Ising square pyramid of five spins with a mode that reaches two spins

With Pauli matrices X, Y, Z, and no cut-off on the quanta, whose energy is the unit,
H = h + a†a + gV(a + a†), g = 0.6,
h = 0.5(X₁ + X₂ + X₃ + X₄ + X₅) + Z₁Z₂ + Z₁Z₃ + Z₁Z₄ + Z₁Z₅ + Z₂Z₃ + Z₂Z₅ + Z₃Z₄ + Z₄Z₅,
V = Z₃ + Z₅.
Enclose the lowest energy E.

Bounds are rounded outwards (lower ones down, upper ones up). Gaps come from the printed numbers.

h has the lowest level −4.843. With |A|² = A†A, dropping |a + gV|² leaves h − 0.36V² ≥ −6.219, where
V² = 2 + 2Z₃Z₅.
The bound ignores the commutators
C = [h, V] = −i(Y₃ + Y₅),
D = [V, C] = −2(X₃ + X₅),
C†C = 2 + 2Y₃Y₅.

Eigenstates have ⟨[H, Va]⟩ = ⟨(C − V)a − gV²⟩ = 0. Adding cg times this and its adjoint turns the square into |a + g(1 − c)V − gcC|², and leaves h − g²[(1 + c²)V² − c(1 − c)D + c²C†C]. Its lowest level, a lower bound on E for any c, is at least −6.213 at c = 0.02, −6.210 at 0.03, −6.208 at 0.05, −6.210 at 0.1 and −6.224 at 0.15 (near the best of eleven values tried, 10 ms in all). For c = 0.05 the operator is
h − 0.3609V² + 0.0171D − 0.0009C†C = −0.7236 + 0.5(X₁ + X₂ + X₄) + 0.4658(X₃ + X₅) + Z₁Z₂ + Z₁Z₃ + Z₁Z₄ + Z₁Z₅ + Z₂Z₃ + Z₂Z₅ + Z₃Z₄ + Z₄Z₅ − 0.0018Y₃Y₅ − 0.7218Z₃Z₅.

The adiabatic bound works with the coordinate q = (a + a†)/2 instead. The zero-point energy of an oscillator of frequency κ gives a†a ≥ (1 − κ²)q² − (1 − κ)/2, and what is left can be minimized at each q. The lowest level of h + 1.2qV is concave in q, so it lies above its chords, and its slope is at most 2.4 in size. At q = 0, ±0.2, …, ±1.4 it is at least −4.844, −5.271, −5.734, −6.201, −6.67, −7.142, −7.615, −8.089. With κ = 0.15 the worst piece is −4.771 − 2.37q + 0.9775q² − 0.425, at q ≈ 1.212, so E ≥ −6.633. A finer and wider grid gives −6.633 at κ = 0.15, and a coherent state at q = 1.2 gives E ≤ −6.174.

Ritz gives −5.580 with 1 quantum, −5.915 with 2, −6.142 with 4 and −6.17964 with 8. From below, E ≥ x if every 32×32 pivot Fₙ = h + n − x − (n + 1)g²VFₙ₊₁⁻¹V is positive, where a completed square shows Fₙ ≥ n/2 for large n. With that and Ritz at 21 quanta, E is in [−6.1797549, −6.1797548] (50 ms). Relative to the shift from h's level (≈ 1.34) the gaps are 2.9% (square), 2.1% (commutator) and 34% (adiabatic).

uncertified means | h | V² | D | C†C
lowest level at c = 0 | −4.82 | 3.88 | 0.97 | 1.80
at c = 0.05 | −4.81 | 3.90 | 0.91 | 1.80
Ritz state, with ⟨a†a⟩ ≈ 1.4 | −4.78 | 3.94 | 0.67 | 1.99

As g varies, with the lower bounds on the left:
g | square | commutator (c) | adiabatic (κ) | E | coherent state
0.15 | −4.928 | −4.926 (0.1) | −5.124 (0.7) | [−4.921, −4.920] | −4.896
0.3 | −5.182 | −5.176 (0.1) | −5.502 (0.45) | [−5.160, −5.159] | −5.141
0.45 | −5.610 | −5.602 (0.1) | −5.994 (0.25) | [−5.577, −5.576] | −5.565
0.6 | −6.219 | −6.208 (0.05) | −6.633 (0.15) | [−6.180, −6.179] | −6.174
0.9 | −7.982 | −7.970 (0.05) | −8.429 (0.1) | [−7.948, −7.947] | −7.945
1.2 | −10.478 | −10.466 (0.03) | −10.939 (0.05) | [−10.451, −10.450] | −10.449